Lowest level of a polyomino of 16 squares with free and hard walls

A B C · ·
D E F G H
I J K L M
N O P · ·

In the union of these 16 unit squares, a particle has the energy ∫|∇ψ|² + ∮αψ², so that ∂ψ/∂n + αψ = 0 on the boundary. Here α = ∞ (hard, ψ = 0) along the top of GH; and α = 0 (free, or Neumann) on every other wall. Bound the lowest eigenvalue λ, in the continuum. Which shared edges matter most to the lower bound?

Bounds are rounded outwards (lower ones down, upper ones up). Gaps and losses come from the printed bounds.

Along a straight run of squares, the energy per unit probability is at least the lowest level of an interval with the same length and end coefficients.

direction | runs | length | α at the ends | level ≥
along x | ABC, NOP | 3 | 0, 0 | 0
along x | DEFGH, IJKLM | 5 | 0, 0 | 0
along y | ADIN, BEJO, CFKP | 4 | 0, 0 | 0
along y | GL, HM | 2 | 0, ∞ | 0.6168

No square's two runs are cheaper than A's, so slicing gives only λ ≥ 0.

From above, try a piecewise bilinear ψ with these corner values:

14 13  9  7  ·  ·
14 13 10  0  0  0
15 14 11  7  4  3
16 15 13 10  6  4
16 15 14 13  ·  ·

Summed over A to P, ∫|∇ψ|² = (6 + 76 + 334 + 12 + 60 + 426 + 204 + 76 + 12 + 52 + 112 + 112 + 28 + 6 + 16 + 52)/6 = 264 and ∫ψ² = (6564 + 4594 + 1672 + 7062 + 5214 + 1968 + 372 + 148 + 8106 + 6346 + 3838 + 1696 + 664 + 8652 + 7318 + 5650)/36 = 5822/3. So λ ≤ 396/2911 ≤ 0.1361.

Hersch's method gives each shared edge its own number p, and adds p∫ψ² over that edge to the energy on one side and −p∫ψ² on the other, which changes nothing in total. Each square then separates into intervals with these Robin coefficients at their ends (α at walls), and λ is at least the lowest square's level. The table gives each interval's two coefficients and its ground state, with rounded constants and coordinates measured within the square, and adds up the exact levels, each rounded down.

square | x ends: ground state | y ends: ground state | level ≥
A | (0, 0.08): cos(0.279x) | (0, 0): 1 | 0.0779
B | (−0.08, 0.17): cos(0.272x + 0.29) | (0.01, 0): cos(0.0998(1−y)) | 0.0741 + 0.0099 = 0.0840
C | (−0.17, 0): cosh(0.424(1−x)) | (0.28, 0): cos(0.506(1−y)) | −0.1801 + 0.2557 = 0.0756
D | (0, 0.09): cos(0.296x) | (−0.01, 0): cosh(0.100(1−y)) | 0.0873 − 0.0101 = 0.0772
E | (−0.09, 0.22): cos(0.325x + 0.27) | (−0.02, −0.01): cosh(0.173(1−y) − 0.058) | 0.1055 − 0.0302 = 0.0753
F | (−0.22, 1.18): sin(0.725(1−x) + 0.55) | (−0.15, −0.28): cosh(0.671y − 0.23) | 0.5258 − 0.4508 = 0.0750
G | (−1.18, 0.45): cosh(1.27(1−x) + 0.37) | (−0.36, ∞): sin(1.30(1−y)) | −1.6179 + 1.6920 = 0.0741
H | (−0.45, 0): cosh(0.725(1−x)) | (−0.79, ∞): sin(0.777(1−y)) | −0.5264 + 0.6041 = 0.0777
I | (0, 0.08): cos(0.279x) | (−0.01, 0.01): exp(−0.01y) | 0.0779 − 0.0001 = 0.0778
J | (−0.08, 0.21): cos(0.329x + 0.24) | (−0.05, 0.02): cosh(0.177(1−y) + 0.11) | 0.1084 − 0.0314 = 0.0770
K | (−0.21, 0.48): cos(0.394x + 0.49) | (−0.2, 0.15): cosh(0.285(1−y) + 0.58) | 0.1550 − 0.0814 = 0.0736
L | (−0.48, 0.46): cosh(0.492(1−x) + 1.7) | (0, 0.36): cos(0.566y) | −0.2424 + 0.3206 = 0.0782
M | (−0.46, 0): cosh(0.735(1−x)) | (0, 0.79): cos(0.787y) | −0.5400 + 0.6196 = 0.0796
N | (0, 0.07): cos(0.262x) | (0, 0.01): cos(0.0998y) | 0.0683 + 0.0099 = 0.0782
O | (−0.07, 0.11): cos(0.179x + 0.37) | (0, 0.05): cos(0.222y) | 0.0318 + 0.0491 = 0.0809
P | (−0.11, 0): cosh(0.338(1−x)) | (0, 0.2): cos(0.433y) | −0.1142 + 0.1873 = 0.0731

Hence λ ≥ 0.0731, set by P. Subdividing tightens this. Each row below uses the optimal p on its grid for the lower bound, and Rayleigh–Ritz with piecewise biquadratic functions for the upper one. Graded parts grow as 1:3:5:… from both ends.

parts per side | numbers p | functions | lower | upper | gap/upper | time
1 | 23 | 78 | 0.0775 | 0.1161 | 33% | 10 ms
2 equal | 110 | 284 | 0.0861 | 0.1112 | 23% | 20 ms
4 graded | 476 | 1080 | 0.0949 | 0.1063 | 11% | 60 ms
8 graded | 1976 | 4208 | 0.0994 | 0.1043 | 4.7% | 0.2 s
16 graded | 8048 | 16608 | 0.1015 | 0.1036 | 2.0% | 1.2 s

The undivided squares give 0.0775 with optimal p. Here one edge at a time is held at p = 0, a plain Neumann cut, and the others are re-optimized.

edge | size of its best p | λ ≥ | loss
F–G | 1.19 | 0.0417 | 0.0358
K–L | 0.48 | 0.0619 | 0.0156
C–F | 0.28 | 0.0682 | 0.0093
H–M | 0.79 | 0.0684 | 0.0091
L–M | 0.46 | 0.0705 | 0.0070
K–P | 0.20 | 0.0710 | 0.0065
B–C | 0.17 | 0.0728 | 0.0047
E–F | 0.22 | 0.0731 | 0.0044
J–K | 0.20 | 0.0734 | 0.0041
G–L | 0.35 | 0.0744 | 0.0031
O–P | 0.11 | 0.0751 | 0.0024
A–B | 0.08 | 0.0759 | 0.0016
F–K | 0.15 | 0.0760 | 0.0015
N–O | 0.07 | 0.0764 | 0.0011

No other edge costs more than the last row.